Handy–Bessis bounds for the asymmetric double well x⁶ − 5x⁴ − 0.5x³ + 2x

A particle on the whole line has H = ½p² + V, with V = x⁶ − 5x⁴ − 0.5x³ + 2x and ħ = m = 1. V has a local minimum of −19.2 at x ≈ −1.80; a local minimum of −17.9 at x ≈ 1.85; a local maximum of 0.658 at x ≈ 0.449. Bound the lowest level, E₀.

Bounds, including derived ones, are rounded outwards (lower ones down, upper ones up). Widths come from the printed numbers.

The lowest state has no node, so μₜ = ∫xᵗψ dx are the moments of a positive measure. For a test function h, (H − E)h = R with
  R = −0.5h″ + (x⁶ − 5x⁴ − 0.5x³ + 2x − E)h.
At E = E₀, ∫Rψ dx = 0. Taking h = xᵗ gives
  μₜ₊₆ − 5μₜ₊₄ − 0.5μₜ₊₃ + 2μₜ₊₁ − Eμₜ − 0.5t(t − 1)μₜ₋₂ = 0
With μ₀ = 1, in terms of E, μ₁, μ₂, μ₃, μ₄ and μ₅,
  μ₆ = E − 2μ₁ + 0.5μ₃ + 5μ₄
  μ₇ = Eμ₁ − 2μ₂ + 0.5μ₄ + 5μ₅
  μ₈ = 1 + 5E − 10μ₁ + Eμ₂ + 0.5μ₃ + 25μ₄ + 0.5μ₅
  μ₉ = 0.5E + 2μ₁ + 5Eμ₁ − 10μ₂ + 0.25μ₃ + Eμ₃ + 3μ₄ + 25μ₅

Their Hankel matrix must be positive. For instance,
  μ₄μ₆ − μ₅² = Eμ₄ − 2μ₁μ₄ + 0.5μ₃μ₄ + 5μ₄² − μ₅² ≥ 0
Where that fails, some h has R > 0, which the integral above forbids at E₀. At E = −17.2,
  h = x⁶ − 15x⁴ − 10x³ + 57x² + 77x + 30
  h″ = 30x⁴ − 180x² − 60x + 114
  R = x¹² − 20x¹⁰ − 10.5x⁹ + 132x⁸ + 136.5x⁷ − 232.8x⁶ − 443.5x⁵ − 481.5x⁴ − 73x³ + 1224.4x² + 1414.4x + 459
R is positive, with minimum 0.99 at x ≈ −1.84. As h > 0 too, the local energy E + R/h exceeds E, and E₀ > −17.2 (Barta).
The table has the best bounds found as more moments are used, each with an exactly checked h. Diagonalization guides the search for E. The interval's width is relative to the first excitation energy, E₁ − E₀ ≈ 1.47.

moments up to | matrix size | E₀ | width | seconds
x⁶ | 4 | ≥ −19.19 | — | 0.02
x⁸ | 5 | ≥ −19.19 | — | 0.02
x¹⁰ | 6 | ≥ −18.36 | — | 0.03
x¹² | 7 | [−16.92, 0.80] | 12 | 0.03
x¹⁴ | 8 | [−15.64, −1.55] | 9.6 | 0.03
x¹⁶ | 9 | [−15.21, −9.16] | 4.1 | 0.04
x²⁰ | 11 | [−14.19, −11.84] | 1.6 | 0.07
x²⁴ | 13 | [−13.92, −13.69] | 0.16 | 0.1
x²⁸ | 15 | [−13.873, −13.818] | 0.037 | 0.2
x³² | 17 | [−13.8430, −13.828] | 0.010 | 0.2
x⁴⁰ | 21 | [−13.83914, −13.83833] | 5.5×10⁻⁴ | 0.4

Any positive factor may multiply both the measure and the test function, which changes the recursion. With moments up to x²⁴, and factors scaled to the diagonalized state's size:

factor | E₀ | width
exp(−0.03x²) | [−13.92, −13.70] | 0.15
exp(−0.1x²) | [−13.94, −13.73] | 0.14
exp(−0.2x²) | [−13.97, −13.76] | 0.14
exp(−0.005x⁴) | [−13.92, −13.72] | 0.14
exp(−0.014x⁴) | [−13.92, −13.75] | 0.12
exp(−0.03x⁴) | [−13.92, −13.799] | 0.082

With the factor exp(−0.03x⁴),
  R = −0.5h″ + 0.12x³h′ + (0.9928x⁶ − 5x⁴ − 0.5x³ + 0.18x² + 2x − E)h
  0.9928μₜ₊₆ − 5μₜ₊₄ − 0.5μₜ₊₃ + 0.06(2t + 3)μₜ₊₂ + 2μₜ₊₁ − Eμₜ − 0.5t(t − 1)μₜ₋₂ = 0

moments up to | E₀ with this factor | width | seconds
x⁶ | ≥ −18.86 | — | 0.01
x⁸ | [−18.36, 0.91] | 13 | 0.02
x¹⁰ | [−17.23, −2.29] | 10 | 0.03
x¹² | [−17.03, −2.45] | 9.9 | 0.04
x¹⁴ | [−15.03, −2.53] | 8.5 | 0.05
x¹⁶ | [−15.02, −8.99] | 4.1 | 0.06
x²⁰ | [−14.10, −13.20] | 0.61 | 0.1
x²⁴ | [−13.92, −13.799] | 0.082 | 0.1
x²⁸ | [−13.851, −13.826] | 0.017 | 0.2
x³² | [−13.8413, −13.8356] | 0.0039 | 0.2
x⁴⁰ | [−13.83884, −13.83859] | 1.7×10⁻⁴ | 0.4

Let E* be the lowest level for V = x⁶ − 5x⁴ − 0.25x³ + 2x. With test functions exp(−0.03x⁴) h,
  R = −0.5h″ + 0.12x³h′ + (0.9928x⁶ − 5x⁴ − 0.25x³ + 0.18x² + 2x − E)h
  0.9928μₜ₊₆ − 5μₜ₊₄ − 0.25μₜ₊₃ + 0.06(2t + 3)μₜ₊₂ + 2μₜ₊₁ − Eμₜ − 0.5t(t − 1)μₜ₋₂ = 0
  μ₆ = (2500E − 5000μ₁ − 450μ₂ + 625μ₃ + 12500μ₄)/2482
  μ₇ = (2500Eμ₁ − 5000μ₂ − 750μ₃ + 625μ₄ + 12500μ₅)/2482
At E = −16.7,
  h = x⁶ + 8x⁵ + 25x⁴ + 39.3x³ + 33.7x² + 15.6x + 3.323
  h′ = 6x⁵ + 40x⁴ + 100x³ + 117.9x² + 67.4x + 15.6
  h″ = 30x⁴ + 160x³ + 300x² + 235.8x + 67.4
  R = 0.9928x¹² + 7.9424x¹¹ + 19.82x¹⁰ − 1.23296x⁹ − 92.64264x⁸ − 179.02232x⁷ − 125.8259256x⁶ + 118.397x⁵ + 474.739x⁴ + 647.55925x³ + 444.58814x² + 149.266x + 21.7941
R is positive, with minimum 0.021 at x ≈ −1.78. Also h > 0, so E* > −16.7.
Moments up to x⁴⁰ put E* in [−15.17179, −15.17157], and E* − E₀ in [−1.33320, −1.33273].